Is Seidl's plan optimal for two particles with a Gaussian repulsion?

On a continuous line, the unit cells from x = 0 to 6 have constant densities ρ = A 0.5, B 0.35, C 0.3, D 0.15, E 0.5, F 0.2. Pairs at distance d repel with w = exp(−d²/20.25). V is the least mean repulsion of any plan, a joint distribution of the 2 positions with density ρ.

Bounds on V are rounded outwards (lower ones down, upper ones up), and percentages come from the printed numbers. Numbers after “at least” are rounded down, and those after “within” up, as is the constant κ.

With ∫xρ = 5.4 and ∫x²ρ ≈ 20.967, the mean d² of a pair is at most 2(20.967 − 29.16/2) ≈ 12.77, which would need a fixed centre of mass. As w is falling and convex in d², V ≥ 0.532.

The running totals of ρ are 0.5, 0.85, 1.15, 1.3, 1.8, 2. Seidl's plan puts particles where they reach t and t + 1, for t uniform in (0, 1), moving linearly through
t | positions | repulsion, at the unrounded positions
0 | 0, 2.5 | 0.734
0.15 | 0.3, 3 | 0.698
0.3 | 0.6, 4 | 0.565
0.5 | 1, 4.4 | 0.565
0.8 | 1.86, 5 | 0.614
0.85 | 2, 5.25 | 0.594
1 | 2.5, 6 | 0.546
Integrating over t gives V ≤ 0.6076708. The plan would be optimal if w were convex in d, but w is concave below d ≈ 3.18. The tangent at d = 5.05 stays under w down to 0, and using it on that stretch makes w convex and gives V ≥ 0.5492620. The two differ because neighbours come within 2.50.

A plan on cell centres becomes a continuous one, with the same distances, when all particles slide together across their cells. This one gives V ≤ 0.5908:
probability | cells | d | repulsion, rounded
0.5 | AE | 4 | 0.4538
0.15 | BD | 2 | 0.8208
0.2 | BF | 4 | 0.4538
0.15 | CC | 0 | 1.0000

For a lower bound, take any plan and round each coordinate up or down at random, independently and without bias, to a mesh of spacing h. That adds a variance of h²/6 on average, so if w″ ≤ κ the repulsion rises by at most κh²/6 for each pair. Here w″ peaks at d² = 30.375, and κ = 0.0441 suffices. Whatever the plan, each cell's weight goes equally to its ends, giving node occupations m. So for any potential u on the nodes, the rounded plan costs at least the mesh bound, Σmu + min(repulsion − Σu), minimized over all their configurations. For h = 1, with an optimal u rounded:
x = 0, 1, 2, 3, 4, 5, 6: m = 0.25, 0.425, 0.325, 0.225, 0.325, 0.35, 0.1; u = 0.196, 0.3834, 0.5462, 0.498, 0.3502, 0.1628, 0
Rounded down, Σmu is 0.67230 and the minimum is −0.09244, with particles at 1 and 6.

Finer meshes, with upper bounds from sliding plans across cells of side h (the best of which stands for V in gap/V), give
h | nodes | mesh bound | κh²/6, rounded up | V ≥ | V ≤ | gap/V | time
1 | 7 | 0.5798 | 0.0074 | 0.5724 | 0.5908 | 3.1% | 0.01 s
1/2 | 13 | 0.5846 | 0.0019 | 0.5827 | 0.5878 | 0.87% | <0.01 s
1/4 | 25 | 0.58578 | 0.00046 | 0.58532 | 0.58655 | 0.21% | 0.01 s
1/8 | 49 | 0.58600 | 0.00012 | 0.58588 | 0.58620 | 0.055% | 0.02 s
1/16 | 97 | 0.586083 | 0.000029 | 0.586054 | 0.586131 | 0.013% | 0.04 s
1/32 | 193 | 0.5861022 | 0.0000072 | 0.5860950 | 0.5861142 | 0.0033% | 0.1 s

In the finest mesh plan, particles come as close as 0.031, and the centre of mass has variance 0.23, against 0.65 in Seidl's. A particle's mean distance to its nearest neighbour, by its cell, is (uncertified)
cell | A | B | C | D | E | F
Seidl's plan | 3.05 | 3.26 | 2.99 | 3.05 | 3.32 | 3.33
mesh plan | 3.86 | 3.35 | 0.50 | 2.38 | 3.87 | 4.04

The best of these bounds are 0.5860950 ≤ V ≤ 0.5861142, so Seidl's plan is too high by at least 3.6%. Changing the range in w = exp(−d²/s), and taking the better of the mesh h = 1/16 and the bounds from Seidl's plan:
s | V ≥ | V ≤ | Seidl's plan | which is
2.25 | 0.01552 | 0.01553 | 0.01553 | optimal, as the tangent at d = 1.69 leaves w unchanged at all its distances
6.25 | 0.204888 | 0.204942 | 0.204942 | within 0.027%, but not proved optimal
49 | 0.7867 | 0.7869 | 0.8133 | too high by at least 3.3%
182.25 | 0.9339 | 0.9340 | 0.9459 | too high by at least 1.2%